A one-dimensional cluster A₃B₂ with contact forces

The real line holds three bosons A of mass 1 and two bosons B of mass 3. H = Σpᵢ²/2mᵢ + Σgᵢⱼδ(xᵢ − xⱼ) over ten pairs (ħ = 1), where g(AA) = −1, g(AB) = −2 and g(BB) = −4. Is A₃B₂ stable, and where is the bottom E of its spectrum?

Decimal bounds, including those on the margin of stability, are rounded outwards (lower ones down, upper ones up). Percentages come from the printed bounds.

A pair of reduced mass μ has the cusp exp(−κ|x|), with κ = −μg: κ(AA) = 1 × 1/2 = 1/2, κ(AB) = 2 × 3/4 = 3/2 and κ(BB) = 4 × 3/2 = 6. So A₂ is bound at −½ × 1/2 × 1 = −1/4, AB is bound at −½ × 3/2 × 2 = −3/2 and B₂ is bound at −½ × 6 × 4 = −12.

Hall–Post: the internal kinetic energy is the sum of the pairs' relative ones with weights (mᵢ + mⱼ)/9, and each weight divides that pair's energy. That gives E ≥ −3 × (1/4)/(2/9) − 6 × (3/2)/(4/9) − 12/(2/3) = −333/8 = −41.6250.

Barta: E is at least the least Hψ/ψ of any positive ψ. The product ψ of the ten cusps cancels every δ, and decays in each gap at the rate a = Σκ of the pairs spanning it. With vᵢ = −∂ᵢ ln ψ/mᵢ, the six orderings up to reflection have
ordering | a | v | Hψ/ψ = −Σ½mv² | probability, rounded to sum to 1
AAABB | 4, 7, 9, 21/2 | −4, −3, −2, −1/2, 7/2 | −8 − 9/2 − 2 − 3/8 − 147/8 = −133/4 | 0.1988
AABAB | 4, 7, 23/2, 21/2 | −4, −3, −3/2, 1, 7/2 | −8 − 9/2 − 27/8 − 1/2 − 147/8 = −139/4 | 0.1556
AABBA | 4, 7, 23/2, 4 | −4, −3, −3/2, 5/2, 4 | −8 − 9/2 − 27/8 − 75/8 − 8 = −133/4 | 0.4085
ABAAB | 4, 23/2, 23/2, 21/2 | −4, −5/2, 0, 1, 7/2 | −8 − 75/8 − 1/2 − 147/8 = −145/4 | 0.0947
ABABA | 4, 23/2, 23/2, 4 | −4, −5/2, 0, 5/2, 4 | −8 − 75/8 − 75/8 − 8 = −139/4 | 0.1243
BAAAB | 21/2, 23/2, 23/2, 21/2 | −7/2, −1, 0, 1, 7/2 | −147/8 − 1/2 − 1/2 − 147/8 = −151/4 | 0.0181
The least value, in BAAAB, proves E ≥ −151/4 = −37.7500. The probabilities go as 1/Πa, halved for ABABA and BAAAB with no separate mirror image, and averaging with their unrounded values gives E ≤ −362203/10642 ≤ −34.0352.

The v need not be a gradient. Squaring ∂ᵢ + mᵢvᵢ proves E ≥ −max Σ½mv² whenever the separation speeds of two neighbours, before and after their exchange, add up to at least −2g: 2 for AA, 4 for AB and 8 for BB. The optimum rounds to this, with v reversed and negated in mirror images.
ordering | v | Σ½mv²
AAABB | −4.06, −3.06, −2.06, −0.47, 3.53 | 34.0681
AABAB | −4.05, −3.05, −1.41, 1, 3.43 | 33.982
AABBA | −4.07, −3.07, −1.49, 2.51, 4.08 | 34.0984
ABAAB | −4.04, −2.36, 0, 1, 3.37 | 34.05055
ABABA | −4.05, −2.42, 0, 2.42, 4.05 | 33.9717
BAAAB | −3.32, −1, 0, 1, 3.32 | 34.0672
In AABBA, for instance, AA has 2 × 1 = 2, AB has 1.58 + 2.42 = 4 with ABABA, BB has 2 × 4 = 8 and BA has 1.57 + 2.43 = 4 with AABAB. Hence E ≥ −34.0984.

For an upper bound, let the rate in a gap depend freely on the two groups that it separates: a = 4.1 for A–A₂B₂, 10.4 for B–A₃B, 7.1 for A₂–AB₂, 11.5 for AB–A₂B and 9.1 for B₂–A₃.
ordering | probability | v | Σ½mv² | contacts Σga
AAABB | 0.1999 | −4.1, −3, −2, −13/30, 52/15 | 33.21 | −4.1 − 7.1 − 18.2 − 41.6 = −71
AABAB | 0.1582 | −4.1, −3, −22/15, 1.1, 52/15 | 34.76 | −4.1 − 14.2 − 23 − 20.8 = −62.1
AABBA | 0.4012 | −4.1, −3, −22/15, 37/15, 4.1 | 33.66 | −4.1 − 14.2 − 46 − 8.2 = −72.5
ABAAB | 0.0977 | −4.1, −37/15, 0, 1.1, 52/15 | 36.16 | −8.2 − 23 − 11.5 − 20.8 = −63.5
ABABA | 0.1238 | −4.1, −37/15, 0, 37/15, 4.1 | 35.06 | −8.2 − 23 − 23 − 8.2 = −62.4
BAAAB | 0.0192 | −52/15, −1.1, 0, 1.1, 52/15 | 37.26 | −20.8 − 11.5 − 11.5 − 20.8 = −64.6
The unrounded entries give E ≤ −34.0392, and sums of 3, 8 and 24 such functions, with identical particles told apart and then symmetrized, give −34.0438, −34.0461 and −34.0465 (2.6 s).

Against E ≤ −34.0465, relative gaps are 22% for Hall–Post, 11% for Barta and 0.018% for the unrounded v, whose bound is −34.0527 (10 ms). Uncertified, the optimum's multipliers (and the trial state) give probability 0.400 (0.403) to AABBA, 0.195 (0.196) to AAABB and 0.158 (0.157) to AABAB, the trial state's three likeliest orderings, while ⟨δ⟩ is 2.00 (2.01) for AA, 2.94 (2.94) for AB and 6.70 (6.69) for BB.

The same bound on the fragments gives thresholds of at least −24.7747 for A + A₂B₂, at least −17.7561 for A₂ + AB₂, −13 for B₂ + A₃, −31/4 for B + A₃B and −11/2 for AB + A₂B. So A₃B₂ is stable, by at least 9.2718, or about 27% of |E|.